Charge transfer with five strictly correlated electrons on 8 sites of a simple cubic lattice

A finite lattice model has five electrons, at most two per site. The sites are A (0,0,0), B (0,1,0), C (1,1,0), D (0,0,1), E (0,1,1), F (1,1,1), G (0,2,1), H (1,1,2). The Coulomb pair energy 60/r is rounded to w = 60, 42, 35, 30, 27, 24 at squared distances r² = 1, 2, 3, 4, 5, 6. A pair on one site has w = 90. For 0 ≤ x ≤ 1 the mean occupations are ρ = A 0.2 + x, B 0.7, C 0.6, D 0.6, E 1.4 − x, F 1.1 − x, G 0.4, H x. A plan is a mixture of configurations (lists of occupied sites) with these means, and V(x) is the least mean repulsion of any plan.

The pair energies are
   A  B  C  D  E  F  G  H
A 90 60 42 60 42 35 27 24
B    90 60 42 60 42 42 27
C       90 35 42 60 35 30
D          90 60 42 30 35
E             90 60 60 42
F                90 42 60
G                   90 35
H                      90

Lower bounds. For a potential u on the sites, let c be the least of repulsion minus summed u over the 504 configurations. Averaging over a plan gives V(x) ≥ c + Σ u_i ρ_i(x), a line of slope u_A + u_H − u_E − u_F. Each u below is optimal at the stated x, and a configuration that attains c is in brackets.
1. At x = 0, u = (0, 61, 47, 35, 108, 84, 24, 3) has c = 515 − 347 = 168 (ACEEF) and Σuρ = 345.1 − 189x, so V ≥ 513.1 − 189x.
2. At x = 1, u = (53, 62, 33, 45, 59, 45, 0, 5) has c = 420 − 203 = 217 (AACEH) and Σuρ = 232.9 − 46x, so V ≥ 449.9 − 46x.
3. Lines 1 and 2 cross at x ≈ 0.44, where u = (36, 70, 44, 44, 83, 70, 10, 0) has c = 422 − 230 = 192 (ABDFG) and Σuρ = 306.2 − 117x, so V ≥ 498.2 − 117x.
4. Lines 1 and 3 cross at x ≈ 0.21, where u = (43, 77, 43, 55, 101, 77, 20, 0) has c = 503 − 353 = 150 (ABDEF) and Σuρ = 355.4 − 135x, so V ≥ 505.4 − 135x.
5. Lines 2 and 3 cross at x ≈ 0.68, where u = (32, 53, 38, 36, 62, 61, 0, 4) has c = 429 − 189 = 240 (ABCEH) and Σuρ = 241.8 − 87x, so V ≥ 481.8 − 87x.
6. Lines 1 and 4 cross at x ≈ 0.14, where u = (20, 77, 42, 32, 101, 77, 19, 0) has c = 526 − 352 = 174 (ABEFF) and Σuρ = 336 − 158x, so V ≥ 510 − 158x.
7. Lines 3 and 5 cross at x ≈ 0.55, where u = (38, 64, 46, 42, 73, 69, 1, 0) has c = 429 − 221 = 208 (ABCEH) and Σuρ = 283.7 − 104x, so V ≥ 491.7 − 104x.
8. Lines 2 and 5 cross at x ≈ 0.78, where u = (32, 50, 21, 33, 59, 44, 0, 4) has c = 429 − 166 = 263 (ABCEH) and Σuρ = 204.8 − 67x, so V ≥ 467.8 − 67x.
9. Lines 5 and 7 cross at x ≈ 0.58, where u = (37, 60, 45, 41, 69, 68, 0, 2) has c = 429 − 213 = 216 (ABCEH) and Σuρ = 272.4 − 98x, so V ≥ 488.4 − 98x.
10. Lines 2 and 8 cross at x ≈ 0.85, where u = (42, 51, 22, 34, 59, 45, 0, 5) has c = 420 − 170 = 250 (AACEH) and Σuρ = 209.8 − 57x, so V ≥ 459.8 − 57x.

Upper bounds. At both ends, and wherever the highest line changes, a plan attains it:
x = 0: 0.3 BDEFG + 0.2 ACEEF + 0.2 BCEEF + 0.1 BCDEF + 0.1 BDEFF + 0.1 CDEFG costs 0.3·480 + 0.2·515 + 0.2·576 + 0.1·503 + 0.1·540 + 0.1·466 = 513.1.
Lines 1 and 6, x = 3.1/31 = 0.1: 0.3 ACEEF + 0.3 BDEFG + 0.2 BCDEF + 0.1 BCEEH + 0.1 BDFFG costs 0.3·515 + 0.3·480 + 0.2·503 + 0.1·495 + 0.1·456 = 494.2.
Lines 6 and 4, x = 4.6/23 = 0.2: 0.2 ACEEF + 0.2 ACEEH + 0.2 BCDEF + 0.2 BDEFG + 0.1 BBDFG + 0.1 BDFFG costs 0.2·515 + 0.2·438 + 0.2·503 + 0.2·480 + 0.1·456 + 0.1·456 = 478.4.
Lines 4 and 3, x = 7.2/18 = 0.4: 0.4 ACEEH + 0.2 ABDFG + 0.2 BCDEF + 0.1 BBDFG + 0.1 BDFFG costs 0.4·438 + 0.2·422 + 0.2·503 + 0.1·456 + 0.1·456 = 451.4.
Lines 3 and 7, x = 6.5/13 = 0.5: 0.4 ACEEH + 0.3 ABDFG + 0.1 BBDFF + 0.1 BCDEH + 0.1 BCDFG costs 0.4·438 + 0.3·422 + 0.1·516 + 0.1·433 + 0.1·430 = 439.7.
Lines 7 and 9, x = 3.3/6 = 0.55: 0.3 ABDFG + 0.3 ACEEH + 0.15 BCDEH + 0.1 BCDFG + 0.05 ABCEH + 0.05 ABDFF + 0.05 ABEFH costs 0.3·422 + 0.3·438 + 0.15·433 + 0.1·430 + 0.05·429 + 0.05·490 + 0.05·452 = 434.5.
Lines 9 and 5, x = 6.6/11 = 0.6: 0.4 ABDFG + 0.2 ACEEH + 0.2 BCDEH + 0.1 ABCEH + 0.1 ACEFH costs 0.4·422 + 0.2·438 + 0.2·433 + 0.1·429 + 0.1·437 = 429.6.
Lines 5 and 8, x = 14/20 = 0.7: 0.3 ABDFG + 0.2 ABCEH + 0.2 ACDEH + 0.1 ABEFH + 0.1 ACEEH + 0.1 BCDGH costs 0.3·422 + 0.2·429 + 0.2·412 + 0.1·452 + 0.1·438 + 0.1·371 = 420.9.
Lines 8 and 10, x = 8/10 = 0.8: 0.3 ABCEH + 0.2 ABDFG + 0.2 ACDEH + 0.1 ABDGH + 0.1 ABEFH + 0.1 ACDGH costs 0.3·429 + 0.2·422 + 0.2·412 + 0.1·382 + 0.1·452 + 0.1·353 = 414.2.
Lines 10 and 2, x = 9.9/11 = 0.9: 0.3 ABCEH + 0.2 ABDGH + 0.1 AACEH + 0.1 ABDFG + 0.1 ABDFH + 0.1 ACDEH + 0.1 ACDGH costs 0.3·429 + 0.2·382 + 0.1·420 + 0.1·422 + 0.1·427 + 0.1·412 + 0.1·353 = 408.5.
x = 1: 0.3 ABDGH + 0.2 AACEH + 0.2 ABCEH + 0.1 ABCDH + 0.1 ABDFH + 0.1 ACDGH costs 0.3·382 + 0.2·420 + 0.2·429 + 0.1·415 + 0.1·427 + 0.1·353 = 403.9.
Mixing neighbouring plans attains it in between, so V is exact throughout. Its greatest sag below its end-to-end chord is 18.8, and relative to that the largest gap was 90% with 2 lines, 21% with 3 or 4, 8.3% with 5 to 7 and 2.8% with 8 or 9.

At a kink two potentials are optimal, so their difference stops a combination of counts n from fluctuating:
x | slope | in every optimal plan
0.1 | −189 → −158 | 27n(A) + 23n(B) + 4n(DH) + 2n(CG) = 29, and also n(AB) = 1
0.2 | −158 → −135 | 23n(AD) + n(CG) = 24
0.4 | −135 → −117 | 8n(C) + 7n(H) − 3n(G) − 4n(D) − 11n(E) = −7, and also n(DH) = 1
0.5 | −117 → −104 | 12n(E) + 11n(G) + 8n(B) + 4n(D) + 3n(F) + 2n(H) = 26, and also n(ABC) = 2
0.55 | −104 → −98 | n(H) − n(BE) = −1
0.6 | −98 → −87 | 9n(H) + 7n(G) + 2n(AD) = 11, and also n(GH) = 1
0.7 | −87 → −67 | 3n(AGH) − 14n(CF) = −8
0.8 | −67 → −57 | 9n(A) − n(EG) = 8
0.9 | −57 → −46 | n(ABCD) = 3
For any bias b between −189 and −158, V(x) − bx is least at x = 0.1.